Building a superpotential for a power plus a logarithm in two dimensions, one function at a time

In the continuum in two dimensions, H = −∇² + V(r) (ħ = 1, mass ½), with V(r) = ln r − 15/r. Bound the lowest level E with m = 0 and with |m| = 2 by factorizing H. Errors are relative to the kinetic energy.

Bounds are rounded outwards (lower ones down, upper ones up). Errors come from the printed numbers, unless stated otherwise; those marked "under" are worst cases, rounded up.

For m = 0 and any φ(r), let A = d/dr − 1/(2r) + φ. On reduced radial functions H = A†A + L, where L = V + φ′ + φ/r − φ², so E ≥ inf L (Barta), as A†A ≥ 0. If the solution of Au = 0 has a finite norm and energy, it gives the upper bound ⟨L⟩. Maximizing inf L is a convex problem. Of 27 candidate terms, each step adds the one that does best and can be rounded and proved in interval arithmetic, with near ties going to the shorter formula. A few of the others, picked by rank, are compared with it, using unrounded and uncertified optima. The tables give each step's bounds, L at a few radii, and the time to round and prove the lower bound. Errors are measured from the middle of the node count's interval.

1. Alone, a constant leaves an error of 0.19%. Using 1/(0.2 + r) instead would make it 160 times as large, and using e^(−5r) instead would make it 180 times as large. With φ = 15.03, L = 0.03/r − 225.9009 + ln r ≥ −228.41, tightest at r ≈ 0.030. Here u = √r exp(−15.03r).
2. Adding 1/(0.1 + r) removes 93% of the error. That gain would be 95% as large with e^(−20r), 84% with r/(0.04 + r²) and under 1% with 1/√r. With φ = 15.08 − 0.00716/(0.1 + r), L = 0.08/r − 227.4064 + ln r − 0.00716/(r(0.1 + r)) + 0.2159456/(0.1 + r) + 0.0071087344/(0.1 + r)² ≥ −228.011, tightest at r ≈ 0.017 and 0.088. Here u = √r (0.1 + r)^(0.00716) exp(−15.08r).
3. Adding r e^(−50r) removes 71% of the error. That gain would be 97% as large with 1/r, 47% with 1/(0.02 + r) and under 1% with 1/√r. With φ = 15.084 − 0.00806/(0.1 + r) + 0.29r e^(−50r), L = 0.084/r − 227.527056 + ln r − 0.00806/(r(0.1 + r)) + 0.24315408/(0.1 + r) + 0.0079950364/(0.1 + r)² + 0.58e^(−50r) − 23.24872r e^(−50r) + 0.0046748r e^(−50r)/(0.1 + r) − 0.0841r²e^(−100r) ≥ −227.9888, tightest at r ≈ 0.051.

A validated node count gives −227.979674 < E < −227.979672, with a kinetic energy near 226.
step | lower | error | upper | error | L(0.003) | L(0.023) | L(0.056) | L(0.11) | L(0.2) | time
1 | −228.41 | 0.19% | −227.97951 | 0.000072% | −221.71 | −228.37 | −228.25 | −227.84 | −227.36 | 9 ms
2 | −228.011 | 0.014% | −227.9796703 | under 2×10⁻⁶% | −226.95 | −228.006 | −228.003 | −228.007 | −227.936 | 60 ms
3 | −227.9888 | 0.0040% | −227.9796724 | under 8×10⁻⁷% | −227.867 | −227.9763 | −227.9887 | −227.9885 | −227.9517 | 0.2 s

Refitting without one term multiplies the final unrounded error by 14000 (a constant), 28 (1/(0.1 + r)) and 3.5 (r e^(−50r)). At step 2 the dual optimum (uncertified), the lowest-energy distribution that these terms can't rule out, puts probabilities 0.359 and 0.641 at r ≈ 0.0154 and 0.0943. Its ⟨r⟩ ≈ 0.0660 and ⟨V⟩ ≈ −455 compare with the true 0.0665 and −454.

For |m| = 2, L = V + φ′ + 5φ/r − φ².

1. Alone, a constant leaves an error of 0.96%. Using 1/(2 + r) instead would make it 13 times as large, and using e^(−0.5r) instead would make it 17 times as large. With φ = 3.16, L = 0.8/r − 9.9856 + ln r ≥ −9.209, tightest at r ≈ 0.80. Here u = r^(5/2) exp(−3.16r).
2. Adding 1/(2 + r) removes 97% of the error. That gain would be 98% as large with e^(−r). With φ = 3.41 − 0.7266/(2 + r), L = 2.05/r − 11.6281 + ln r − 3.633/(r(2 + r)) + 4.955412/(2 + r) + 0.19865244/(2 + r)² ≥ −9.116, tightest at r ≈ 0.65 and 1.5. Here u = r^(5/2) (2 + r)^(0.7266) exp(−3.41r).
3. Adding e^(−5r) removes 88% of the error. That gain would be 93% as large with r/(0.25 + r²). With φ = 3.4073 − 0.7211/(2 + r) − 0.0304e^(−5r), L = 2.0365/r − 11.60969329 + ln r − 3.6055/(r(2 + r)) + 4.91400806/(2 + r) + 0.20111479/(2 + r)² − 0.152e^(−5r)/r + 0.35916384e^(−5r) − 0.04384288e^(−5r)/(2 + r) − 0.00092416e^(−10r) ≥ −9.11342, tightest at r ≈ 0.58 and 1.1.

A validated node count gives −9.11305948 < E < −9.11305947, with a kinetic energy near 9.97.
step | lower | error | upper | error | L(0.2) | L(0.56) | L(0.9) | L(1.3) | L(2) | time
1 | −9.209 | 0.96% | −9.1120 | 0.011% | −7.595 | −9.137 | −9.202 | −9.108 | −8.892 | 8 ms
2 | −9.116 | 0.029% | −9.1130549 | 0.000046% | −8.951 | −9.1154 | −9.1153 | −9.1158 | −9.1128 | 50 ms
3 | −9.11342 | 0.0036% | −9.11305914 | 3.4×10⁻⁶% | −9.11067 | −9.11339 | −9.11335 | −9.11333 | −9.10790 | 0.1 s

At step 3 the dual optimum (uncertified), the lowest-energy distribution that these terms can't rule out, puts probabilities 0.07, 0.25 and 0.68 at r ≈ 0.333, 0.552 and 1.14. Its ⟨r⟩ ≈ 0.937 and ⟨V⟩ ≈ −19.0 compare with the true 0.946 and −19.1.

These factorizations alone put the excitation energy between 218.8662 and 218.8758.